Pairing of 16 active electrons in shells of a cubic grain: quasi-spin bounds

Above three frozen levels, the model keeps six levels at ε = 0, 1, 3, 6, 7, 8 (in model units), with room for 3, 1, 6, 3, 3, 3 time-reversed pairs. Of the 16 electrons, two in level 4 stay unpaired (seniority 2), and their fixed energy 12 is left out. With p_j pairs in level j, and S₊ = Σ S_j₊ creating a pair in any state,
H = 2 p₂ + 6 p₃ + 12 p₄ + 14 p₅ + 16 p₆ − G S₊S₋, G = 0.25.
Bound the lowest energy E in this sector.

Bounds are rounded outwards (lower ones down, upper ones up), and the terms that go into them to the safe side. Gaps come from the printed numbers, unless stated otherwise.

Blocking leaves Ω = 3, 1, 6, 1, 3, 3 places for 7 pairs. The levels are quasi-spins 3/2, 1/2, 3, 1/2, 3/2, 3/2, with S_j₊S_j₋ = p_j(Ω_j − p_j + 1). The Fermi sea p = (3, 1, 3, 0, 0, 0) gives E ≤ 20 − 0.25·(3·1 + 1·1 + 3·4) = 16. The total quasi-spin is ≤ 17/2, so its Casimir gives S₊S₋ ≤ 7·11 = 77 and E ≥ 20 − 0.25·77 = 0.75. The state φ that attains 77 fills each level to 7/17, and has energy (7/17)·140 − 19.25 ≤ 38.398.

Cauchy–Schwarz. With weights w = 0.231, 0.133, 0.451, 0.035, 0.082, 0.068 of sum 1, S₊S₋ ≤ Σ S_j₊S_j₋/w_j, so H ≥ Σ f_j(p_j) with convex f_j:
f₁ = −(0.25/0.231) p(4 − p), increments −3.247, −1.082, 1.082
f₂ = 2 p − (0.25/0.133) p(2 − p), increments 0.120
f₃ = 6 p − (0.25/0.451) p(7 − p), increments 2.674, 3.783, 4.891, 6.000, 7.109, 8.217
f₄ = 12 p − (0.25/0.035) p(2 − p), increments 4.857
f₅ = 14 p − (0.25/0.082) p(4 − p), increments 4.854, 10.951, 17.049
f₆ = 16 p − (0.25/0.068) p(4 − p), increments 4.971, 12.324, 19.676
The 7 smallest increments end at 4.854 (next: 4.857) and give p = (3, 1, 2, 0, 1, 0), so E ≥ −3.2468 + 0.1203 + 6.4567 + 0 + 4.8536 + 0 ≥ 8.183.

Pair vibrations (RPA). Close the lowest two levels, with four pairs and energy 2. Let b = S_j₋/√Ω_j above and S_j₊/√Ω_j below. Then b†b is at most the number of excitations and [b, b†] ≤ 1, so Bogoliubov's sum of squares for true bosons, if stable, still bounds H from below. Give the bosons the coupling 0.2, and bound the other 0.05 of G by the Casimir. The modes solve
3/z + 1/(z − 2) + 6/(6 − z) + 1/(12 − z) + 3/(14 − z) + 3/(16 − z) = 1/0.2.
At z = 4.063 the left side is at most 0.73838 + 0.48474 + 3.09758 + 0.12600 + 0.30191 + 0.25132 < 1/0.2, so this chemical potential is stable, and the roots below that are ≤ 0.7254 and 2.6774. Their shifts from the closed levels give the zero-point energy, and the three extra pairs count at the chemical potential, so E ≥ 2 + 3·4.063 − (0.7254 − 0) − (2.6774 − 2) − 0.05·77 ≥ 8.936.

Two-level pieces. Write H as a sum of five pieces, each with one step of the spectrum and a share of G, so that E is at least the sum of their minima. With q pairs above level k, a piece is tridiagonal in q, for two quasi-spins that Perron–Frobenius makes maximal.
k | piece | quasi-spins | q | lowest ≥
1 | 2 q − 0.0025 S₊S₋ | 3/2, 7 | 4 to 7 | 7.8820
2 | 4 q − 0.0575 S₊S₋ | 2, 13/2 | 3 to 7 | 9.7217
3 | 6 q − 0.155 S₊S₋ | 5, 7/2 | 0 to 7 | −5.3323
4 | 2 q − 0.0325 S₊S₋ | 11/2, 3 | 0 to 6 | −1.2612
5 | 2 q − 0.0025 S₊S₋ | 7, 3/2 | 0 to 3 | −0.1406
Piece 1 has diagonal (7.8825, 9.865, 11.8575, 13.86) and off-diagonal −0.0025·(√150, √216, √168). Shifted by −7.8820, its pivots are 0.000500, 0.108, 3.96, 6.0 > 0.
Piece 2 has diagonal (9.8725, 13.355, 17.0675, 21.01, 25.1825) and off-diagonal −0.0575·(√160, √270, √288, 14). Shifted by −9.7217, its pivots are 0.151, 0.125, 0.224, 7.03, 15 > 0.
Piece 5 has diagonal (−0.14, 1.8575, 3.865, 5.8825) and off-diagonal −0.0025·(√168, √216, √150). Shifted by 0.1406, its pivots are 0.000600, 0.248, 4.00, 6.0 > 0.
Summing all five, E ≥ 10.869.

Barta. No off-diagonal element of H is positive, so E is at least the least local energy Hψ/ψ of any ψ > 0. With the amplitude Π x_j^p_j on each placement of the 7 pairs, Hψ/ψ = Σ 2ε_j p_j − G[7 + (Σ p_j/x_j)(Σ (Ω_j − p_j) x_j)]. For x = 1, 1, 0.33, 0.12, 0.12, 0.12, the five lowest of the 211 fillings p and the highest are
(3, 1, 3, 0, 0, 0): 20 − 0.25·(7 + 13.091·1.83) ≥ 12.260
(3, 0, 4, 0, 0, 0): 24 − 0.25·(7 + 15.1213·2.5) ≥ 12.799
(0, 0, 0, 1, 3, 3): 102 − 0.25·(7 + 58.3334·5.98) ≥ 13.041
(0, 0, 3, 1, 3, 0): 72 − 0.25·(7 + 42.4243·5.35) ≥ 13.507
(0, 0, 1, 1, 3, 2): 92 − 0.25·(7 + 53.0304·5.77) ≥ 13.753
(2, 1, 0, 0, 1, 3): 64 − 0.25·(7 + 36.3334·3.34) ≥ 31.911
So E ≥ 12.260.

The projected BCS state (S₁₊ + 0.72 S₂₊ + 0.23 S₃₊ + 0.05 S₄₊ + 0.039 S₅₊ + 0.032 S₆₊)⁷|blocked⟩/7! has a squared norm of about 0.00216, the t⁷ coefficient of (1 + t)³ (1 + 0.5184 t) (1 + 0.0529 t)⁶ (1 + 0.0025 t) (1 + 0.001521 t)³ (1 + 0.001024 t)³. It has ⟨p⟩ ≈ 2.88, 0.926, 3.04, 0.0371, 0.0683, 0.0462 and, from unrounded values, Σ 2ε_j⟨p_j⟩ ≤ 22.23968 and ⟨S₊S₋⟩ ≥ 31.87232, so E ≤ 22.23968 − 0.25·31.87232 ≤ 14.2716. Barta's least and greatest local energies Hψ/ψ for a converged ψ > 0 (211 components, 30 ms) give 14.2233 ≤ E ≤ 14.2234, with ⟨p⟩ ≈ 2.89, 0.930, 3.03, 0.0381, 0.0708, 0.0479. That upper bound is a gain of 1.7766 on the sea, of which this projected state misses 2.7%.

The column G = 0.25 gives the gap from each lower bound above to 14.2234, as a share of that gain. The other two use their own gains, and retuned, unrounded bounds.
method | G = 0.0625 | G = 0.25 | G = 1 | time
Casimir | 4180% | 758% | 92% | <1 ms
Cauchy–Schwarz | 1616% | 340% | 86% | 80 ms
bosons | 496% | 298% | 66% | 0.2 s
two-level pieces | 900% | 189% | 12% | 0.2 s
Barta | 323% | 111% | 9.6% | 0.7 s